Raising a lower bound with cutting planes, one fixed square at a time: two C–H σ bonds of methylborane with its C–H5 bond stretched to 1.75 Å

Methylborane (CH₅B, SMILES CB), with its C–H5 bond stretched from 1.09 to 1.75 Å. Bond lengths in Å: C–H3 1.09. We keep 4 electrons in 4 atom-centred combinations of RHF/cc-pVDZ orbitals, and freeze the other 12. They are 1 = sp(C→H3), 2 = s(H3), 3 = sp(C→H5), 4 = s(H5).

Let a_p and b_p remove an up and a down electron from orbital p, and E_pq = a_p†a_q + b_p†b_q. Then H = Σ h_pq E_pq + ½ Σ (pq|rs) (E_pq E_rs − δ_qr E_ps) is defined by these rounded integrals, with h_pq = h_qp and (pq|rs) = (qp|rs) = (rs|pq). Any others are set to zero. That can drop small repulsion integrals, apart from their mean field, which we add to h. With that and the rounding, this H is only a model of the active space. Energies are in millihartree.
h11 = −1771, h22 = −1425, h33 = −1655, h44 = −1284, h12 = −421, h13 = −106, h14 = −12, h23 = 4, h24 = −11, h34 = −124
(11|11) = 802, (11|22) = 499, (11|33) = 603, (11|44) = 281, (22|22) = 802, (22|33) = 366, (22|44) = 214, (33|33) = 659, (33|44) = 346, (44|44) = 663
(12|12) = 16, (13|13) = 59, (14|14) = 2, (23|23) = 7, (34|34) = 10
(11|12) = 3, (11|13) = 10, (11|14) = 3, (11|24) = −4, (11|34) = −30, (22|12) = 26, (22|13) = 4, (22|14) = 4, (22|23) = −26, (22|24) = −9, (22|34) = −10, (33|12) = −17, (33|13) = 24, (33|23) = 13, (33|24) = −2, (33|34) = −18, (44|12) = −3, (44|13) = 21, (44|14) = −5, (44|23) = 10, (44|34) = −6
(12|13) = 2, (12|23) = −4, (12|34) = 2, (13|14) = −7, (13|34) = 3

E₀ is the lowest energy of this finite-basis H for 4 electrons with total spin 0. ⟨H⟩ is linear in the moments γ_pq = ⟨E_pq⟩ and Γ(pq|rs) = ⟨E_pq E_rs⟩ − δ_qr γ_ps, the spin-free one- and two-electron reduced density matrices (RDMs). As H is real, we can take the state to be real, with γ_pq = γ_qp and Γ(pq|rs) = Γ(rs|pq) = Γ(qp|sr). Minimizing ⟨H⟩ over all values of the moments that meet a chosen set of necessary conditions is a semidefinite program, and gives a lower bound (the variational 2-RDM method, or bootstrap).

Our operators are the excitations E_pq, the triplet excitations M_pq = √6 b_p†a_q, the singlet pairs S_pq = b_q a_p + b_p a_q, the triplet pairs T_pq = √6 a_q a_p, the hole pairs S† and T†, and c_p = √2 a_p and c†. The square roots only clear fractions. Averaging a state over all directions of its spin leaves γ and Γ unchanged, so we always do so, for trial states too. Then γ and Γ determine the averages of our operators' products. Normal ordering gives
⟨S_pq†S_rs⟩ = Γ(pr|qs) + Γ(ps|qr)
⟨T_pq†T_rs⟩ = Γ(pr|qs) − Γ(ps|qr)
For holes, add 2δ_pq w_rs + 2δ_rs w_pq − δ_ps w_rq − δ_rq w_ps to each Γ(pq|rs), where w = δ − γ.

The N-representability conditions that we impose are:
- Sum rules, two for the number of electrons and one for the total spin: Σ γ_pp = 4, Σ_r Γ(pq|rr) = 3γ_pq and Σ_r Γ(pr|rq) = 0.
- Box bounds: 0 ≤ γ_pp ≤ 2, 0 ≤ Γ(pp|qq) ≤ 4, and any other γ is within ±1 and Γ within ±2.
- ⟨A†A⟩ ≥ 0 for each single operator A above.
- The square O†O has ⟨O†O⟩ ≥ 0 for every real combination O of the operators in a chosen basis, so that their moment matrix ⟨A†B⟩ is positive semidefinite. It has a block for each type of operator, and the constant 1 counts as type E. Complete blocks give the P (S, T), Q (S†, T†) and G (E, M) conditions.

This H is small enough to diagonalize, so we do that first. To make a trial state, we take the main kets of the exact lowest state, and optimize and round their amplitudes. This trial state, which we don't normalize, gives an upper bound. In its kets, pq creates the singlet pair a_p†b_q† + a_q†b_p†, and pp creates a_p†b_p†.
ψ = 100|12 34⟩ + 92|11 34⟩ + 72|22 34⟩ + 71|11 44⟩ + 67|12 44⟩ + 59|12 33⟩ + 52|11 33⟩ + 47|22 33⟩ + 43|22 44⟩ − 7|11 24⟩ + 4|13 24⟩ − 4|33 44⟩ − 3|11 23⟩ + 3|14 22⟩ − 3|24 33⟩
Its energy is U ≈ −4775.106, and its correlation energy, counted from the determinant of its most occupied natural orbitals, is 51. The orbitals hold 1.11, 0.89, 0.96 and 1.04 electrons. By the gap we mean U minus the lower bound, and by a gain or loss a rise or fall of the lower bound. We also solve with complete blocks beforehand, and use that bound and E₀ to judge our progress and decide when to stop.

We start with these operators in the basis:
Complete blocks: E, M
The bound is then −4780.76.

Instead of enlarging the basis, we now add cutting planes: single conditions ⟨O†O⟩ ≥ 0, in which O has up to 4 terms with fixed coefficients. The most violated cut on a few operators is the lowest eigenvector of their moment matrix at the minimizer. We also try 1 − θ times that matrix plus θ times the trial state's, which favours an O that nearly annihilates ψ. The eigenvectors are scaled and rounded to integers.

If the square averages to −v at the minimizer and to s in ψ, then moving the minimizer a fraction v/(v + s) of the way to ψ satisfies the cut. So its gain has the ceiling gap × v/(v + s). At each step we search all the operators, in the basis or not, for small sets that give a violated cut, and shortlist up to ten by cheap estimates that use ψ. We make their cuts for θ = 0, 0.5, 0.8 and 0.95, and discard any that the minimizer satisfies. We try the rest by solving again, and keep the best. Those that we show or work through are picked afterwards: the winner, and a random sample that favours cuts from the same set. Choices are made before rounding, and ties or very near ties are broken arbitrarily. Gains, losses and computed bounds follow from the rounded gaps, so a very small gain or loss shows as zero. Moments, matrix entries, weights and other diagnostics are each rounded from unrounded values, so they can disagree in the last digits, or show as zero when small. Numbers are computed in floating point unless they are called proved. Proved bounds are rounded outwards, and the windows between them come from the printed numbers, as do percentages. By the minimizer we mean the optimal moments, taken near their analytic centre if they aren't unique.

The dual solution is a certificate: it writes ⟨H⟩ as the bound plus nonnegative terms, such as weighted squares. A term's slack is its value in ψ, so the slacks add up to the gap and show where the bound, or ψ, falls short. In a tight certificate, an operator's square can therefore have a large weight only if the operator nearly annihilates ψ. A certificate's split into squares isn't unique, so squares that we quote in different places can come from different splits.

Step 1. The gap is 5.65. We try 19 cuts, and show 5.
Terms with most slack, taking at most one from each block: the square of E31 + 0.78 E13 − 0.76 E32 − 0.69 + … with weight 54 has 2.1; the square of M32 − 0.93 M23 − 0.67 M31 + 0.67 M14 + … with weight 8.0 has 1.3.
The minimizer has Γ(13|13) = −0.10 (−0.01 in ψ; coefficient 59 in ⟨H⟩, counting every term with this moment). For A = S11†, B = S33†, C = S12† and D = S34†,
⟨A†A⟩ = 4 − 4γ11 + 2Γ(11|11) = 0.587
⟨A†B⟩ = 2Γ(13|13) = −0.190, ⟨B†B⟩ = 4 − 4γ33 + 2Γ(33|33) = 0.67
⟨A†C⟩ = −2γ12 + 2Γ(11|12) = −0.832, ⟨B†C⟩ = 2Γ(13|23) = −0.020, ⟨C†C⟩ = 2 − γ11 − γ22 + Γ(11|22) + Γ(12|21) = 1.19
⟨A†D⟩ = 2Γ(13|14) = 0.04, ⟨B†D⟩ = −2γ34 + 2Γ(33|34) = −0.975, ⟨C†D⟩ = Γ(13|24) + Γ(14|23) = 0.17, ⟨D†D⟩ = 2 − γ33 − γ44 + Γ(33|44) + Γ(34|43) = 1.41
In ψ, these entries are 0.617; −0.010, 0.683; −0.844, −0.011, 1.161; 0.015, −0.973, 0.017, 1.404.
θ | O | ⟨O†O⟩ | in ψ | ceiling | gain
0 | 5A + 5B + 3C + 3D | −5.2 | 1.0 | 4.7 | 1.71
0.5 | 3A + 3B + 2C + 2D | −1.8 | 0.16 | 5.2 | 1.67
0.95 | 11A + 8C + 6B + 4D | −12 | 0.8 | 5.3 | 1.43
0.8 | 11 S22 − 8 S12 + S33 | −3.2 | 0.81 | 4.5 | 1.28
0.8 | 11 S11† + 8 S12† + S33† | −2.9 | 0.75 | 4.5 | 1.21
We keep the square of 5 S11† + 5 S33† + 3 S12† + 3 S34†. The operator S34† + S33† puts an electron into the bonding combination of s(H5) and sp(C→H5), φ4 + φ3 (where φ_p is orbital p), which already holds 1.91 electrons. So its square averages to only 0.14 in ψ, against 1.4 for S34† alone.

Step 2. The gap is 3.94. We try 33 cuts, and show 6.
Terms with most slack: the square of E13 + 0.75 E31 − 0.72 E32 + 0.52 E23 + … with weight 33 has 1.1; the square of S11† + S33† + 0.6 S12† + 0.6 S34† with weight 16 has 0.6.
The minimizer has Γ(13|13) = −0.05 (−0.01 in ψ; coefficient 59 in ⟨H⟩) and Γ(13|14) = 0.035 (0.008 in ψ; coefficient −14 in ⟨H⟩). For A = S33, B = S11, C = S12 and D = S34,
⟨A†A⟩ = 2Γ(33|33) = 0.504
⟨A†B⟩ = 2Γ(13|13) = −0.0906, ⟨B†B⟩ = 2Γ(11|11) = 1.041
⟨A†C⟩ = 2Γ(13|23) = −0.013, ⟨B†C⟩ = 2Γ(11|12) = 1.1035, ⟨C†C⟩ = Γ(11|22) + Γ(12|21) = 1.171
⟨A†D⟩ = 2Γ(33|34) = 0.835, ⟨B†D⟩ = 2Γ(13|14) = 0.069, ⟨C†D⟩ = Γ(13|24) + Γ(14|23) = 0.096, ⟨D†D⟩ = Γ(33|44) + Γ(34|43) = 1.41
In ψ, these entries are 0.5085; −0.01033, 1.0586; −0.0111, 1.1051, 1.162; 0.8426, 0.0153, 0.0167, 1.4036.
θ | O | ⟨O†O⟩ | in ψ | ceiling | gain
0 | 7A + 6B − 5C − 4D | −5.1 | 0.88 | 3.4 | 0.80
0.8 | 10A + 8B − 7C − 6D | −10 | 1.0 | 3.6 | 0.80
0.95 | 18A − 11D + 9B − 8C | −19 | 1.7 | 3.6 | 0.72
0.5 | 14 T12 + T23 | −1.1 | 0.44 | 2.81 | 0.28
0.95 | 20 T34† + 12 T12† − T24† | −4.7 | 1.0 | 3.2 | 0.25
0.95 | 16 T34† + T14† | −1.4 | 0.49 | 2.92 | 0.30
We keep the square of 10 S33 + 8 S11 − 7 S12 − 6 S34. The operator S12 − 0.9 S11 takes an electron from the antibonding combination of s(H3) and sp(C→H3), φ2 − 0.9φ1, which holds only 0.020 electrons. So its square averages to only 0.030 in ψ, against 1.2 for S12 alone.

Step 3. The gap is 3.14. We try 35 cuts, and show 9.
Slack in each block or other part of the certificate, leaving out any that rounds to zero: single operators 0.10, E 1.89, M 0.54, cuts 0.61.
The minimizer has Γ(14|23) = 0.040 (0.009 in ψ; coefficient 0 in ⟨H⟩). For A = T12, B = T34 and C = T13,
⟨A†A⟩ = Γ(11|22) − Γ(12|21) = 0
⟨A†B⟩ = Γ(13|24) − Γ(14|23) = −0.010, ⟨B†B⟩ = Γ(33|44) − Γ(34|43) = 0.010
⟨A†C⟩ = Γ(11|23) − Γ(12|31) = −0.096, ⟨B†C⟩ = Γ(13|34) − Γ(14|33) = 0.033, ⟨C†C⟩ = Γ(11|33) − Γ(13|31) = 1.58
In ψ, these entries are 0.0053; −0.001, 0.0026; −0.0705, 0.0106, 1.58.
θ | O | ⟨O†O⟩ | in ψ | ceiling | gain
0 | 14A + 6B + C | −2.0 | 0.70 | 2.33 | 0.29
0.5 | 17A + 8B + C | −3.2 | 0.78 | 2.52 | 0.31
0.8 | 19A + 9B + C | −4.1 | 0.87 | 2.59 | 0.32
0.95 | 20A + 11B + C | −4.7 | 1.0 | 2.59 | 0.29
0 | 3 S22 + 3 S44 − 2 S12 − 2 S34 | −0.61 | 0.078 | 2.78 | 0.06
0.95 | 16 T12 + T23 | −1.5 | 0.49 | 2.37 | 0.35
0.95 | 17 T12 + 8 T34 + T23 | −3.4 | 0.55 | 2.70 | 0.33
0 | 13 T34† + 6 T12† + T14† | −1.9 | 0.47 | 2.52 | 0.30
0 | 14 T34† − T24† | −1.1 | 0.65 | 1.97 | 0.27
We keep the square of 16 T12 + T23. To see why T12 and T23 go together, note that T12|11 24⟩ = T23|12 34⟩. These kets have amplitudes −7 and 100 in ψ, so they cancel in T12 + 0.07 T23. Its square averages to 0.0022 in ψ, against 0.0053 for T12 alone.

Step 4. The gap is 2.794. We try 23 cuts, and show 8.
Terms with most slack: the square of E11 + E22 − 0.35 E24 − 2.23 + … with weight 201 has 0.6; the square of S11† + S33† + 0.6 S12† + 0.6 S34† with weight 12 has 0.5; the square of M44 + 0.81 M33 + 0.66 M22 + 0.56 M12 + … with weight 84 has 0.24.
The minimizer has Γ(24|24) = −0.030 (−0.004 in ψ; coefficient 0 in ⟨H⟩) and Γ(14|24) = −0.022 (−0.005 in ψ; coefficient 0 in ⟨H⟩). For A = S22†, B = S12† and C = S44†,
⟨A†A⟩ = 4 − 4γ22 + 2Γ(22|22) = 1.0504
⟨A†B⟩ = −2γ12 + 2Γ(12|22) = −1.1030, ⟨B†B⟩ = 2 − γ11 − γ22 + Γ(11|22) + Γ(12|21) = 1.1620
⟨A†C⟩ = 2Γ(24|24) = −0.059, ⟨B†C⟩ = 2Γ(14|24) = −0.045, ⟨C†C⟩ = 4 − 4γ44 + 2Γ(44|44) = 0.50
In ψ, these entries are 1.0543; −1.1042, 1.1611; −0.008, −0.010, 0.51.
θ | O | ⟨O†O⟩ | in ψ | ceiling | gain
0 | 14A + 13B + 3C | −3.2 | 4.1 | 1.22 | 0.104
0.5 | 15A + 14B + 2C | −3.2 | 2.0 | 1.72 | 0.173
0.8 | 16A + 15B + C | −1.8 | 1.1 | 1.73 | 0.109
0.95 | 18A + 17B + C | −2.0 | 1.3 | 1.69 | 0.095
0.95 | 17 S22 − 12 S12 + 10 S44 − 7 S34 | −8.5 | 1.0 | 2.50 | 0.028
0.95 | 24 S44† + 15 S22† + 14 S12† + 14 S34† | −24 | 1.2 | 2.66 | 0.130
0.8 | 17 T12 + 12 T34 + T23 | −2.7 | 0.69 | 2.23 | 0.081
0 | 15 T34† + 12 T12† + T14† | −2.2 | 0.67 | 2.14 | 0.071
We keep the square of 15 S22† + 14 S12† + 2 S44†. The operator S12† + 0.9 S22† puts an electron into the bonding combination of sp(C→H3) and s(H3), φ1 + 0.9φ2, which already holds 1.98 electrons. So its square averages to only 0.028 in ψ, against 1.2 for S12† alone.

Step 5. The gap is 2.621. We try 13 cuts, and show 6.
The minimizer has Γ(14|23) = 0.035 (0.009 in ψ; coefficient 0 in ⟨H⟩). For A = T12, B = T34 and C = T23,
⟨A†A⟩ = Γ(11|22) − Γ(12|21) = 0.0046
⟨A†B⟩ = Γ(13|24) − Γ(14|23) = −0.0099, ⟨B†B⟩ = Γ(33|44) − Γ(34|43) = 0.0034
⟨A†C⟩ = Γ(12|23) − Γ(13|22) = −0.076, ⟨B†C⟩ = Γ(23|34) − Γ(24|33) = 0.026, ⟨C†C⟩ = Γ(22|33) − Γ(23|32) = 1.27
In ψ, these entries are 0.0053; −0.0010, 0.0026; −0.0674, 0.008, 1.29.
θ | O | ⟨O†O⟩ | in ψ | ceiling | gain
0 | 16A + 13B + C | −2.9 | 0.72 | 2.10 | 0.081
0.8 | 17A + 13B + C | −3.1 | 0.74 | 2.12 | 0.085
0.95 | 17A + 11B + C | −2.7 | 0.65 | 2.11 | 0.090
0.95 | 20 S22 − 14 S12 + 13 S44 − 9 S34 | −21 | 1.5 | 2.45 | 0.085
0.95 | 17 T34† + 11 T12† + T14† | −2.7 | 0.65 | 2.11 | 0.090
0.95 | 2 T12† + T34† | −0.021 | 0.012 | 1.67 | 0.051
We keep the square of 17 T12 + 11 T34 + T23.

Step 6. The gap is 2.531. We try 20 cuts, and show 7.
The minimizer has Γ(13|23) = −0.030 (−0.006 in ψ; coefficient 0 in ⟨H⟩) and Γ(13|13) = −0.020 (−0.005 in ψ; coefficient 59 in ⟨H⟩). For A = S11†, B = S33†, C = S12† and D = S34†,
⟨A†A⟩ = 4 − 4γ11 + 2Γ(11|11) = 0.621
⟨A†B⟩ = 2Γ(13|13) = −0.0395, ⟨B†B⟩ = 4 − 4γ33 + 2Γ(33|33) = 0.688
⟨A†C⟩ = −2γ12 + 2Γ(11|12) = −0.8441, ⟨B†C⟩ = 2Γ(13|23) = −0.059, ⟨C†C⟩ = 2 − γ11 − γ22 + Γ(11|22) + Γ(12|21) = 1.158
⟨A†D⟩ = 2Γ(13|14) = 0.066, ⟨B†D⟩ = −2γ34 + 2Γ(33|34) = −0.976, ⟨C†D⟩ = Γ(13|24) + Γ(14|23) = 0.0316, ⟨D†D⟩ = 2 − γ33 − γ44 + Γ(33|44) + Γ(34|43) = 1.407
In ψ, these entries are 0.6175; −0.0103, 0.683; −0.8441, −0.011, 1.161; 0.0153, −0.973, 0.0167, 1.404.
θ | O | ⟨O†O⟩ | in ψ | ceiling | gain
0 | 12A + 10B + 9C + 6D | −4.0 | 2.3 | 1.61 | 0.337
0.5 | 4A + 3C + 3B + 2D | −0.37 | 0.16 | 1.77 | 0.304
0.8 | 11A + 8C + 5B + 3D | −1.9 | 0.78 | 1.79 | 0.346
0 | 3 S22 + 3 S44 − 2 S12 − 2 S34 | −0.50 | 0.078 | 2.19 | 0.041
0.95 | 20 S44 − 14 S34 + S22 | −0.46 | 2.1 | 0.45 | 0.007
0 | 15 S11† + 11 S12† + 2 S33† | −0.85 | 2.5 | 0.64 | 0.033
0.8 | 17 T34† + 10 T12† + 2 T14† − T23† | −0.48 | 0.35 | 1.46 | 0.032
We keep the square of 11 S11† + 8 S12† + 5 S33† + 3 S34†. The operator S33† + S34† puts an electron into the bonding combination of sp(C→H5) and s(H5), φ3 + φ4, which already holds 1.91 electrons. So its square averages to only 0.14 in ψ, against 0.68 for S33† alone.

Step 7. The gap is 2.185. We try 18 cuts, and show 8.
Slack by part: E 0.98, M 0.54, cuts 0.67.
The minimizer has Γ(14|23) = 0.016 (0.009 in ψ; coefficient 0 in ⟨H⟩). For A = T12, B = T34 and C = T23,
⟨A†A⟩ = Γ(11|22) − Γ(12|21) = 0.00403
⟨A†B⟩ = Γ(13|24) − Γ(14|23) = −0.00320, ⟨B†B⟩ = Γ(33|44) − Γ(34|43) = 0.0042
⟨A†C⟩ = Γ(12|23) − Γ(13|22) = −0.0718, ⟨B†C⟩ = Γ(23|34) − Γ(24|33) = 0.0317, ⟨C†C⟩ = Γ(22|33) − Γ(23|32) = 1.266
In ψ, these entries are 0.00532; −0.00102, 0.0026; −0.0674, 0.008, 1.29.
θ | O | ⟨O†O⟩ | in ψ | ceiling | gain
0 | 19A + 7B + C | −0.21 | 0.62 | 0.55 | 0.025
0.5 | 18A + 7B + C | −0.17 | 0.57 | 0.50 | 0.022
0.8 | 18A + 8B + C | −0.16 | 0.59 | 0.47 | 0.018
0.95 | 18A + 9B + C | −0.14 | 0.61 | 0.41 | 0.014
0 | 3 S22 + 3 S44 − 2 S12 − 2 S34 | −0.45 | 0.078 | 1.86 | 0.034
0.95 | 20 S44† + 12 S34† + 4 S11† + 3 S12† | −1.7 | 0.62 | 1.60 | 0.023
0.5 | 17 T12 + 9 T34 + 2 T23 − T14 | −0.53 | 0.33 | 1.35 | 0.055
0.5 | 17 T34† + 9 T12† + 2 T14† − T23† | −0.53 | 0.33 | 1.35 | 0.055
We keep the square of 17 T12 + 9 T34 + 2 T23 − T14.

Step 8. The gap is 2.130. We try 15 cuts, and show 8.
The minimizer has Γ(14|14) = −0.019 (−0.004 in ψ; coefficient 2 in ⟨H⟩) and Γ(14|24) = −0.019 (−0.005 in ψ; coefficient 0 in ⟨H⟩). For A = S11†, B = S44†, C = S12† and D = S34†,
⟨A†A⟩ = 4 − 4γ11 + 2Γ(11|11) = 0.618
⟨A†B⟩ = 2Γ(14|14) = −0.0374, ⟨B†B⟩ = 4 − 4γ44 + 2Γ(44|44) = 0.4997
⟨A†C⟩ = −2γ12 + 2Γ(11|12) = −0.8416, ⟨B†C⟩ = 2Γ(14|24) = −0.038, ⟨C†C⟩ = 2 − γ11 − γ22 + Γ(11|22) + Γ(12|21) = 1.160
⟨A†D⟩ = 2Γ(13|14) = 0.066, ⟨B†D⟩ = −2γ34 + 2Γ(34|44) = −0.8382, ⟨C†D⟩ = Γ(13|24) + Γ(14|23) = 0.023, ⟨D†D⟩ = 2 − γ33 − γ44 + Γ(33|44) + Γ(34|43) = 1.409
In ψ, these entries are 0.6175; −0.00888, 0.50786; −0.84406, −0.01008, 1.1611; 0.01533, −0.84351, 0.01674, 1.40447.
θ | O | ⟨O†O⟩ | in ψ | ceiling | gain
0 | 4A + 4B + 3C + 2D | −0.43 | 0.24 | 1.37 | 0.038
0.5 | 9B + 8A + 6C + 5D | −2.0 | 0.49 | 1.71 | 0.042
0.8 | 12B + 8A + 7D + 6C | −2.6 | 0.50 | 1.79 | 0.038
0.95 | 17B + 10D + 4A + 3C | −1.8 | 0.49 | 1.67 | 0.037
0 | 7 S22 + 7 S44 − 5 S12 − 5 S34 | −2.3 | 0.31 | 1.88 | 0.031
0.5 | 22 S22† + 21 S12† + 2 S44† | −0.18 | 2.6 | 0.138 | 0.003
0.5 | 17 T12 + 6 T34 + 2 T23 − T14 | −0.073 | 0.32 | 0.40 | 0.011
0.8 | 17 T34† + 8 T12† + 2 T14† − T23† | −0.032 | 0.33 | 0.188 | 0.004
We keep the square of 9 S44† + 8 S11† + 6 S12† + 5 S34†. The operator S12† + 1.1 S11† puts an electron into the bonding combination of s(H3) and sp(C→H3), φ2 + 1.1φ1, which already holds 1.98 electrons. So its square averages to only 0.051 in ψ, against 1.2 for S12† alone.

Step 9. The gap is 2.088. We try 17 cuts, and show 7.
Terms with most slack: the square of E11 + 0.95 E22 + 0.32 E33 − 2.23 + … with weight 280 has 0.6; the square of M44 + 0.83 M33 + 0.76 M22 + 0.52 M12 + … with weight 106 has 0.27; the square of S11† + 0.73 S12† + 0.45 S33† + 0.27 S34† with weight 24 has 0.16.
The minimizer has Γ(13|23) = −0.028 (−0.006 in ψ; coefficient 0 in ⟨H⟩). For A = S22†, B = S12† and C = S33†,
⟨A†A⟩ = 4 − 4γ22 + 2Γ(22|22) = 1.0568
⟨A†B⟩ = −2γ12 + 2Γ(12|22) = −1.10513, ⟨B†B⟩ = 2 − γ11 − γ22 + Γ(11|22) + Γ(12|21) = 1.16105
⟨A†C⟩ = 2Γ(23|23) = −0.018, ⟨B†C⟩ = 2Γ(13|23) = −0.0562, ⟨C†C⟩ = 4 − 4γ33 + 2Γ(33|33) = 0.68
In ψ, these entries are 1.0543; −1.10416, 1.1611; −0.0073, −0.011, 0.68.
θ | O | ⟨O†O⟩ | in ψ | ceiling | gain
0 | 19A + 18B + 2C | −0.92 | 2.9 | 0.50 | 0.028
0.5 | 18A + 17B + C | −0.27 | 1.4 | 0.34 | 0.008
0.8 | 19A + 18B + C | −0.25 | 1.6 | 0.282 | 0.005
0.95 | 21A + 20B + C | −0.16 | 1.8 | 0.170 | 0.002
0 | 10 S22 + 10 S44 − 7 S12 − 7 S34 | −3.3 | 0.58 | 1.78 | 0.018
0 | 6 S12† + 6 S22† + 5 S33† + 3 S34† | −0.45 | 0.72 | 0.80 | 0.022
0 | 40 T12 + 7 T34 + 4 T23 − 2 T14 | −0.40 | 1.9 | 0.36 | 0.006
We keep the square of 19 S22† + 18 S12† + 2 S33†. Note that S22†|11 34⟩ = −S12†|12 34⟩. These kets have amplitudes 92 and 100 in ψ, so they cancel in S22† + 0.92 S12†. Its square averages to 0.005 in ψ, against 1.1 for S22† alone.

Step 10. The gap is 2.060. We try 18 cuts, and show 7.
The minimizer has Γ(23|24) = 0.033 (0.006 in ψ; coefficient 0 in ⟨H⟩). For A = S22, B = S44, C = S12 and D = S34,
⟨A†A⟩ = 2Γ(22|22) = 0.6142
⟨A†B⟩ = 2Γ(24|24) = −0.0118, ⟨B†B⟩ = 2Γ(44|44) = 0.675
⟨A†C⟩ = 2Γ(12|22) = 0.8426, ⟨B†C⟩ = 2Γ(14|24) = −0.039, ⟨C†C⟩ = Γ(11|22) + Γ(12|21) = 1.161
⟨A†D⟩ = 2Γ(23|24) = 0.066, ⟨B†D⟩ = 2Γ(34|44) = 0.9714, ⟨C†D⟩ = Γ(13|24) + Γ(14|23) = 0.017, ⟨D†D⟩ = Γ(33|44) + Γ(34|43) = 1.409
In ψ, these entries are 0.6168; −0.00803, 0.67829; 0.84496, −0.01008, 1.162; 0.0123, 0.97191, 0.01674, 1.40357.
θ | O | ⟨O†O⟩ | in ψ | ceiling | gain
0 | 7A + 7B − 5C − 5D | −1.8 | 0.31 | 1.76 | 0.018
0.5 | 14A + 13B − 10C − 9D | −6.3 | 1.0 | 1.78 | 0.017
0.8 | 13A + 10B − 9C − 7D | −4.7 | 0.77 | 1.77 | 0.019
0.95 | 14A − 10C + 7B − 5D | −3.5 | 0.59 | 1.76 | 0.019
0 | 32 T12 + 3 T23 − T14 | −0.27 | 1.5 | 0.31 | 0.012
0.8 | 17 T12 + 8 T34 + 2 T23 − T14 | −0.031 | 0.33 | 0.177 | 0.005
0 | 20 T34† + 3 T12† + 2 T14† − T23† | −0.10 | 0.49 | 0.35 | 0.006
We keep the square of 13 S22 + 10 S44 − 9 S12 − 7 S34. Note that S44|12 44⟩ = S34|12 34⟩. These kets have amplitudes 67 and 100 in ψ, so they cancel in S44 − 0.67 S34. Its square averages to 0.0060 in ψ, against 0.68 for S44 alone.

Step 11. The gap is 2.041. We try 15 cuts, and show 7.
The minimizer has Γ(13|22) = 0.039 (0.033 in ψ; coefficient 8 in ⟨H⟩). For A = T12, B = T23 and C = T14,
⟨A†A⟩ = Γ(11|22) − Γ(12|21) = 0.00381
⟨A†B⟩ = Γ(12|23) − Γ(13|22) = −0.0700, ⟨B†B⟩ = Γ(22|33) − Γ(23|32) = 1.2642
⟨A†C⟩ = Γ(11|24) − Γ(12|41) = −0.0699, ⟨B†C⟩ = Γ(12|43) − Γ(13|42) = 1.3816, ⟨C†C⟩ = Γ(11|44) − Γ(14|41) = 1.73
In ψ, these entries are 0.00532; −0.0674, 1.287; −0.0624, 1.382, 1.746.
θ | O | ⟨O†O⟩ | in ψ | ceiling | gain
0 | 33A + 3B − C | −0.28 | 1.6 | 0.30 | 0.012
0.5 | 32A + 3B − C | −0.25 | 1.5 | 0.292 | 0.011
0.95 | 18A + 2B − C | −0.029 | 0.48 | 0.116 | 0.001
0 | 9 S22 + 8 S33 − 6 S12 − 5 S34 | −1.3 | 0.67 | 1.35 | 0.043
0 | 9 S12† + 9 S22† + 8 S33† + 5 S34† | −1.3 | 1.5 | 0.95 | 0.035
0.5 | 31 T12 − 3 T14 + 3 T23 + 2 T24 | −0.27 | 1.2 | 0.37 | 0.009
0.5 | 31 T34† + 3 T14† − 3 T23† − 2 T13† | −0.27 | 1.2 | 0.37 | 0.009
We keep the square of 9 S22 + 8 S33 − 6 S12 − 5 S34. Note that S33|12 33⟩ = S34|12 34⟩. These kets have amplitudes 59 and 100 in ψ, so they cancel in S33 − 0.59 S34. Its square averages to 0.0029 in ψ, against 0.51 for S33 alone.

Steps 12 to 15, showing only what we keep:
step | gap | θ | O | ⟨O†O⟩ | in ψ | ceiling | gain
12 | 1.998 | 0 | 7 S44† + 5 S12† + 5 S22† + 4 S34† | −0.61 | 0.19 | 1.52 | 0.027
13 | 1.971 | 0 | 10 S12† + 6 S11† + 6 S22† + S33† | −0.44 | 0.39 | 1.04 | 0.067
14 | 1.904 | 0 | 38 T12 + 7 T34 + 3 T23 − T14 | −0.54 | 1.8 | 0.44 | 0.021
15 | 1.883 | 0 | 10 S13 − 9 S23 + 8 S24 − 7 S14 | −0.68 | 0.75 | 0.90 | 0.017

With 15 cuts, the bound is −4776.972 and the gap is 1.866. We stop here, because our limited search finds no candidate that gains much, though a wider one might. These are the cuts' weights in the final certificate, and what each is now worth:
step | gain when added | weight now | loss if removed now
1 | 1.71 | 0 | 0.000
2 | 0.80 | 0.086 | 0.136
3 | 0.35 | 0 | 0.000
4 | 0.173 | 0 | 0.000
5 | 0.090 | 0 | 0.000
6 | 0.346 | 0.12 | 0.126
7 | 0.055 | 0.040 | 0.005
8 | 0.042 | 0.035 | 0.037
9 | 0.028 | 0 | 0.000
10 | 0.019 | 0.019 | 0.080
11 | 0.043 | 0.042 | 0.029
12 | 0.027 | 0.070 | 0.037
13 | 0.067 | 0.28 | 0.083
14 | 0.021 | 0.057 | 0.022
15 | 0.017 | 0.059 | 0.017
Putting the cuts' terms into the basis instead (20 more operators), so that the solver can choose the coefficients, leaves a gap of 1.528.

Completing every block, which gives all of P, Q and G, would leave a gap of 1.477. Adding the T1 and T2 conditions as well, ⟨O†O + OO†⟩ ≥ 0 for every cubic O, would leave 0.196.

The sum-of-squares certificate for the conditions that we chose, rounded to rational numbers and verified in exact arithmetic, proves E₀ ≥ −4776.973.

With the trial state, we have proved −4776.973 ≤ E₀ ≤ −4775.106, a window of 1.867, or 3.7% of ψ's correlation energy. Our earlier diagonalization gave E₀ ≈ −4775.302, so the lower bound is off by 1.671 and the upper by 0.196.